Lower bounds from spin-reflection positivity for a C₁₂H₁₂ hydrocarbon with one hexagon in the Hubbard model

The molecule is C₁₂H₁₂, with the SMILES C=Cc1ccc(C=C)c(C=C)c1. Its 12 carbons, numbered in that order, have one π orbital each, and the 12 bonds are 1–2–…–8, 9–10–11, 3–12, 6–9 and 9–12. The Hamiltonian is H = −t Σ hᵢⱼ + U Σ nᵢ↑nᵢ↓, where hᵢⱼ = Σσ (c†ᵢσ cⱼσ + h.c.) hops along a bond. Here t = 1 and U = 4, so energies are in units of t.

E(M) is the lowest energy of this finite lattice model with 12 π electrons and Sᶻ = M, that is, with total spin at least M. We certify these energies and the spin gap.

Bounds are rounded outwards (lower ones down, upper ones up), unless marked ≈. Differences and percentages come from the printed numbers, and errors marked < are rounded up.

Atoms 1, 3, 5, 7, 9 and 11 form one sublattice, against six in the other, and we start from half the difference, M = 0. Exchange particles and holes for the down spins, with a sign on one sublattice. A state becomes a 924×924 matrix W, indexed by the occupations a of six up electrons and b of six down holes. H acts as L(W) = TW + WT + D∘W, where T is the spinless hopping, ∘ multiplies entries, and D(a, b) = 24 − 4a·b. The cross term is minus a Gram matrix.

Replacing a Hermitian W by |W| can't raise that term and changes no other, so some lowest state has W₀ ⪰ 0 (Lieb). If W ≻ 0 and L(W) ⪰ eW, then E(0) tr(W₀W) = tr(W₀L(W)) ≥ e tr(W₀W). This matrix form of Barta's bound needs only 924×924 factorizations for 853,776 amplitudes. The Hückel levels are ±2.301, ±1.714, ±1.414, ±1, ±0.722 and ±0.497. W = 1 has L(W) = 2T, so the lowest six give e ≈ 2×(−7.648) = −15.296. The best determinant found gives −5.56906 and a converged Lanczos vector −7.01972. Errors below are measured from the latter, as shares of the correlation energy between the two, 1.45066.

The matrix exp(−βT) is a projected spin-density-wave state, and multiplying its entries by exp(−gD), a Gutzwiller factor, keeps it positive. With tr W² = 1 and δ = 10⁻⁷ added to the diagonal, the largest e and the Rayleigh quotient bracket E(0) (a dash is below −100):

β | g = 0 | g = 0.05 | g = 0.1 | g = 0.2 | g = 0.3
0.3 | [−9.2, −5.0] | [−9.9, −4.6] | [−10.7, −4.0] | [−11.9, −3.0] | [−12.9, −2.1]
0.5 | [−21, −5.8] | [−8.1, −5.8] | [−8.8, −5.5] | [−10.3, −4.4] | [−11.6, −3.2]
0.7 | [−62, −5.7] | [−18, −6.20] | [−7.78, −6.20] | [−9.3, −5.3] | [−10.7, −4.1]
1.5 | [–, −4.2] | [−57, −5.6] | [−23, −6.44] | [−9.6, −6.72] | [−9.9, −5.8]
3 | [–, −3.4] | [−74, −4.9] | [−36, −6.0] | [−19, −6.71] | [−15.1, −6.08]
10 | [–, −3.2] | [–, −4.8] | [–, −5.9] | [–, −6.65] | [–, −6.06]

The best lower bound here, at β = 0.7 and g = 0.1, errs by 52%, and the best upper bound, at β = 1.5 and g = 0.2, by 21%. Lanczos vectors grown from W = 1 needn't be positive, so δ is tuned for their lower bounds.

steps | least eigenvalue of W | δ | E(0) ≥ | error | E(0) ≤ | error
4 | −0.03 | 0.1 | −10.57 | 245% | −5.647 | 95%
8 | −0.01 | 0.1 | −9.51 | 172% | −6.720 | 21%
12 | −0.005 | 0.1 | −11.29 | 294% | −6.993 | 1.8%
16 | −4×10⁻⁴ | 0.01 | −10.02 | 207% | −7.0181 | 0.11%
24 | −5×10⁻⁶ | 3×10⁻⁴ | −7.86 | 58% | −7.01971 | 0.00069%
32 | 10⁻⁶ | 10⁻⁵ | −7.064 | 3.1% | −7.01972 | <0.0007%

After 90 Lanczos steps, W's eigenvalues begin 0.665, 0.337, 0.264, 0.257 and 0.220. With δ = 10⁻⁹ it proves −7.01973 ≤ E(0) ≤ −7.01972, in 10 s. Other sectors go the same way.

M | size of W | free electrons | E(M) ≥ | E(M) ≤ | E(M) − E(M − 1)
0 | 924 | −15.296 | −7.0198 | −7.0197 | –
1 | 792 | −14.302 | −6.5432 | −6.5431 | [0.4765, 0.4767]
2 | 495 | −12.858 | −5.8651 | −5.8650 | [0.6780, 0.6782]
3 | 220 | −10.858 | −4.9798 | −4.9797 | [0.8852, 0.8854]
4 | 66 | −8.030 | −3.7382 | −3.7381 | [1.2415, 1.2417]
5 | 12 | −4.602 | −2.0534 | −2.0533 | [1.6847, 1.6849]
6 | 1 | 0.000 | 0.0000 | 0.0000 | [2.0533, 2.0534]

So the ground state is a singlet, and the lowest state of higher spin is 0.4765 to 0.4767 above it, against 0.994 for free electrons.